Counting the bound states of a hypernuclear Woods–Saxon well

In the continuum in three dimensions, H = −18∇² + V(r), in MeV and fm, with V(r) = −28/(1 + e^((r − 5)/0.625)). For E = 0, −9 and −18, limit the number N(ℓ) of levels below E with angular momentum ℓ, and the total Σ(2ℓ + 1)N(ℓ).

Limits and their constants are rounded outwards to the digits shown (lower ones down, upper ones up), before being turned into whole counts. The tables' limits and the percentages come from the printed numbers.

In t = ln r, N(ℓ) counts the levels of −d²/dt² − q below −λ², where λ = ℓ + ½ and q = r²(E − V)/18. At E = 0, q = 14r²/(9(1 + e^(1.6r − 8))), which peaks at r ≈ 4.4. As q ≤ 21.78 ≤ 5.5², only ℓ ≤ 4 can count (Hardy). Each nodal interval needs its own share of ∫q₊^p dt, where q₊ = max(q, 0) (Bargmann for p = 1, otherwise Glaser–Martin–Grosse–Thirring):
∫q₊ dt ≈ 20.444, times 1/2, gives N ≤ 10.23/λ
∫q₊² dt ≈ 280.70, times 3/16, gives N ≤ 52.64/λ³
∫q₊⁴ dt ≈ 87761, times 945/8192, gives N ≤ 10130/λ⁷
∫√q₊ dt ≈ 7.3169, times 2/π, gives N ≤ 4.66, as V is monotonic (Calogero–Cohn)
Solvable wells in t, with y ∝ r^b, give both limits. Morse's c + A(2y − y²) has ⌈(√A − √(λ² − c))/|b| − ½⌉ levels. Pöschl and Teller's c + Ay/(1 + y)² has ⌈(√(A + b²/4) − 2√(λ² − c))/b − ½⌉ levels. A negative count means none. Interval arithmetic proves:
(a) Aimed at ℓ = 0, y = (r/4.6)² allows q ≥ −0.02 + 17(2y − y²), so N ≥ ⌈1.561 − √(λ² + 0.02)/2⌉.
(b) Aimed at ℓ = 3, y = (r/4.2)⁶ allows q ≤ 7.16 + 64y/(1 + y)², so N ≤ ⌈0.925 − √(λ² − 7.16)/3⌉ for λ² > 7.16.
(c) Aimed at ℓ = 0, y = (r/3.7)³ allows q ≤ 0.16 + 96y/(1 + y)², so N ≤ ⌈2.805 − 2√(λ² − 0.16)/3⌉.
The table has the three integral limits that depend on λ, which are to be rounded down, and the lettered ones, which are to be rounded up. Then come the range that all the limits prove, Calogero and Cohn's included, and the true N from a validated node count.
ℓ | p=1 | p=2 | p=4 | (a) | (b) | (c) | proved | N
0 | 20.5 | 422 | 1300000 | 1.30 | none | 2.61 | 2–3 | 2
1 | 6.82 | 15.6 | 593 | 0.80 | none | 1.85 | 1–2 | 2
2 | 4.10 | 3.37 | 16.6 | 0.30 | none | 1.16 | 1–2 | 1
3 | 2.93 | 1.23 | 1.58 | −0.20 | 0.18 | 0.49 | 0–1 | 1
4 | 2.28 | 0.58 | 0.28 | −0.70 | −0.28 | −0.18 | 0 | 0
The total, 20, is bracketed by 2 + 3 + 5 = 10 and 3 + 6 + 10 + 7 = 26. For ℓ ≤ 4, Bargmann alone allows 90, and all the integrals 38. Numerically, as λ rises from ½, N drops at λ ≈ 1.62 and 3.63. These have Σλ ≈ 5.25 and Σλ³ ≈ 52.08, which are 51% and 99% of their Lieb–Thirring limits, 10.23 and 52.64.

At E = −9, q = 14r²/(9(1 + e^(1.6r − 8))) − 0.5r², which peaks at r ≈ 4.1 and vanishes at 5.47. As q ≤ 12.74 ≤ 4.5², only ℓ ≤ 3 can count. The integrals are about 10.651, 86.755, 9376.0 and 4.9228, so N ≤ 5.326/λ, 16.27/λ³, 1082/λ⁷ and 3.14.
(a) Aimed at ℓ = 0, y = (r/3.8)² allows q ≥ −0.1 + 8.5(2y − y²), so N ≥ ⌈0.957 − √(λ² + 0.1)/2⌉.
(b) Aimed at ℓ = 2, y = (r/3.8)⁶ allows q ≤ 3.82 + 40y/(1 + y)², so N ≤ ⌈2/3 − √(λ² − 3.82)/3⌉ for λ² > 3.82.
(c) Aimed at ℓ = 0, y = (r/3.7)³ allows q ≤ 0.17 + 52y/(1 + y)², so N ≤ ⌈1.956 − 2√(λ² − 0.17)/3⌉.
ℓ | p=1 | p=2 | p=4 | (a) | (b) | (c) | proved | N
0 | 10.7 | 131 | 139000 | 0.66 | none | 1.77 | 1–2 | 1
1 | 3.56 | 4.83 | 63.4 | 0.19 | none | 0.995 | 1 | 1
2 | 2.14 | 1.05 | 1.78 | −0.31 | 0.15 | 0.32 | 0–1 | 0
3 | 1.53 | 0.38 | 0.17 | −0.81 | −0.30 | −0.36 | 0 | 0
The total, 4, is bracketed by 1 + 3 = 4 and 2 + 3 + 5 = 10.

At E = −18, q = 14r²/(9(1 + e^(1.6r − 8))) − r², which peaks at r ≈ 3.6 and vanishes at 4.63. As q ≤ 5.27 ≤ 2.5², only ℓ ≤ 1 can count. The integrals are about 4.2709, 14.306, 263.24 and 3.0925, so N ≤ 2.136/λ, 2.683/λ³, 30.37/λ⁷ and 1.97.
(a) Aimed at ℓ = 0, y = (r/3.4)^(5/2) allows q ≥ 4.6(2y − y²), so N ≥ ⌈0.357 − 2λ/5⌉.
(b) Aimed at ℓ = 1, y = (r/3.3)⁶ allows q ≤ 1.38 + 18.4y/(1 + y)², so N ≤ ⌈0.373 − √(λ² − 1.38)/3⌉ for λ² > 1.38.
(c) Aimed at ℓ = 0, y = (r/3)⁴ allows q ≤ 0.23 + 27.6y/(1 + y)², so N ≤ ⌈0.906 − √(λ² − 0.23)/2⌉.
ℓ | p=1 | p=2 | p=4 | (a) | (b) | (c) | proved | N
0 | 4.28 | 21.5 | 3890 | 0.15 | none | 0.84 | 1 | 1
1 | 1.43 | 0.80 | 1.78 | −0.25 | 0.07 | 0.20 | 0 | 0
The total is exactly 1.